Bounds on Li₃⁷⁺ (isosceles triangle with apex angle 120°, R = 1.5 bohr) carried over from other molecules

Two electrons move in the continuum around fixed nuclei: Li(1) and Li(3) are each a distance R from Li(2), at an angle of 120°, where R = 1.5. In atomic units Ĥ = h₁ + h₂ + 1/r₁₂, with h = −∇²/2 − 3/r_Li(1) − 3/r_Li(2) − 3/r_Li(3). Energies omit the nuclear repulsion, 2·9/1.5 + 9/2.598 ≈ 15.464. The point group is C2v, with Li(1) at (0, 1.30, −0.25), Li(2) at (0, 0, 0.50) and Li(3) at (0, −1.30, −0.25). How well do certified results for other charges and sizes bound the energy E of its lowest singlet and triplet, with no new integral?

Bounds are rounded outwards (lower ones down, upper ones up), with L/κ and its weighted sum rounded down and the cost of missing charge up. Percentages come from the printed numbers.

Let another molecule have the certified lower bound L, and fit on some of these centres when enlarged κ times. Scaling gives κT − ΣZ/r + 1/r₁₂ ≥ L/κ with its charges Z, where T is the kinetic energy. Averaging over equivalent placings shares those charges out. From a library of solved molecules of comparable charge and size, a linear program picks some, with weights w that use no more repulsion than Ĥ has (Σw ≤ 1), and leave a share t = 1 − Σwκ ≥ 0 of T. If charges totalling z are missing once w is rounded down, they and tT are bounded like a hydrogenic atom, which costs z²/t for singlets and 5z²/(8t) for triplets. Then E is at least Σ wL/κ less that cost. Each row names a molecule, its charges and the centres that it is put on, and κ is the first two centres' distance here over that in the molecule (rounded up if irrational).

singlets of diatomics | L | κ | Z at Li(1) | Z at Li(2) | L/κ | w
Li₂⁴⁺ (3, 3) on Li(1), Li(2) | −11.539 | 1.5/2 = 0.75 | 1.5 | 3 | −15.386 | 0.192
C₂¹⁰⁺ (6, 6) on Li(1), Li(2) | −44.857 | 1.5/1.25 = 1.2 | 3 | 6 | −37.381 | 0.403
N₂¹²⁺ (7, 7) on Li(1), Li(3) | −57.682 | 2.598076/1.5 ≈ 1.73206 | 7 | 0 | −33.303 | 0.214
weighted sum |  | 0.99826084 | 2.995 | 2.994 | −25.1455 | 0.809

With z = 2·0.005 + 0.006 and t = 0.00173916, E ≥ −25.1455 − 0.1472 = −25.2927.

singlets of up to three centres | L | κ | Z at Li(1) | Z at Li(2) | L/κ | w
He₃⁴⁺ (2, 2, 2) on Li(1), Li(2), Li(3) | −7.411 | 1.5/2 = 0.75 | 2 | 2 | −9.882 | 2/3
B₃¹³⁺ (5, 5, 5) on Li(1), Li(2), Li(3) | −43.253 | 1.5/1 = 1.5 | 5 | 5 | −28.836 | 1/3
weighted sum |  | 1 | 3 | 3 | −16.2000 | 1

No charge is missing, so E ≥ −16.2000. From above, the library's best singlet trial function for this shape, that of Be₃¹⁰⁺ (4, 4, 4) on Li(1), Li(2), Li(3), with κ = 1.2, has T ≤ 13.238, 1/r₁₂ ≤ 1.275 and Σ1/r ≥ 2.573 at Li(1)/Li(3) and 5.334 at Li(2), so E ≤ 13.238/1.2² + (1.275 − 6·2.573 − 3·5.334)/1.2 ≤ −15.944.

triplets of diatomics | L | κ | Z at Li(1) | Z at Li(2) | L/κ | w
LiHe³⁺ (3, 2) on Li(2), Li(1) | −7.841 | 1.5/3 = 0.5 | 1 | 3 | −15.682 | 0.329
BeLi⁵⁺ (4, 3) on Li(2), Li(1) | −15.518 | 1.5/2 = 0.75 | 1.5 | 4 | −20.691 | 0.005
B₂⁸⁺ (5, 5) on Li(1), Li(3) | −29.508 | 2.598076/2 ≈ 1.29904 | 5 | 0 | −22.716 | 0.333
C₂¹⁰⁺ (6, 6) on Li(1), Li(2) | −44.837 | 1.5/1.25 = 1.2 | 3 | 6 | −37.365 | 0.331
weighted sum |  | 0.99803032 | 2.9945 | 2.993 | −25.1951 | 0.998

With z = 2·0.0055 + 0.007 and t = 0.00196968, E ≥ −25.1951 − 0.1029 = −25.2980.

triplets of up to three centres | L | κ | Z at Li(1) | Z at Li(2) | L/κ | w
He₃⁴⁺ (2, 2, 2) on Li(1), Li(2), Li(3) | −7.241 | 1.5/2 = 0.75 | 2 | 2 | −9.655 | 2/3
B₃¹³⁺ (5, 5, 5) on Li(1), Li(2), Li(3) | −42.277 | 1.5/1 = 1.5 | 5 | 5 | −28.185 | 1/3
weighted sum |  | 1 | 3 | 3 | −15.8317 | 1

No charge is missing, so E ≥ −15.8317. From above, the library's best triplet trial function for this shape, that of He₃⁴⁺ (2, 2, 2) on Li(1), Li(2), Li(3), with κ = 0.75, has T ≤ 3.764, 1/r₁₂ ≤ 0.432 and Σ1/r ≥ 1.858 at Li(1)/Li(3) and 2.001 at Li(2), so E ≤ 3.764/0.75² + (0.432 − 6·1.858 − 3·2.001)/0.75 ≤ −15.600.

Solving this system directly shows the losses. In brackets is each bound's distance from the direct upper bound, relative to the ionization energy (the ion's ground energy, from a separate trial function, less this level's upper bound: −8.647 + 16.064 = 7.417 for ¹A₁, −8.647 + 15.715 = 7.068 for ³B₂):

spin | direct enclosure | direct, without electron repulsion | carried lower bounds | carried upper bound
singlet | [−16.064260, −16.064072] | −17.306 (17%) | −25.2927 (124%), −16.2000 (1.8%) | −15.944 (1.6%)
triplet | [−15.715344, −15.715236] | −16.362 (9.2%) | −25.2980 (136%), −15.8317 (1.6%) | −15.600 (1.6%)

The carried bounds alone put the triplet at least 0.1123 above the singlet.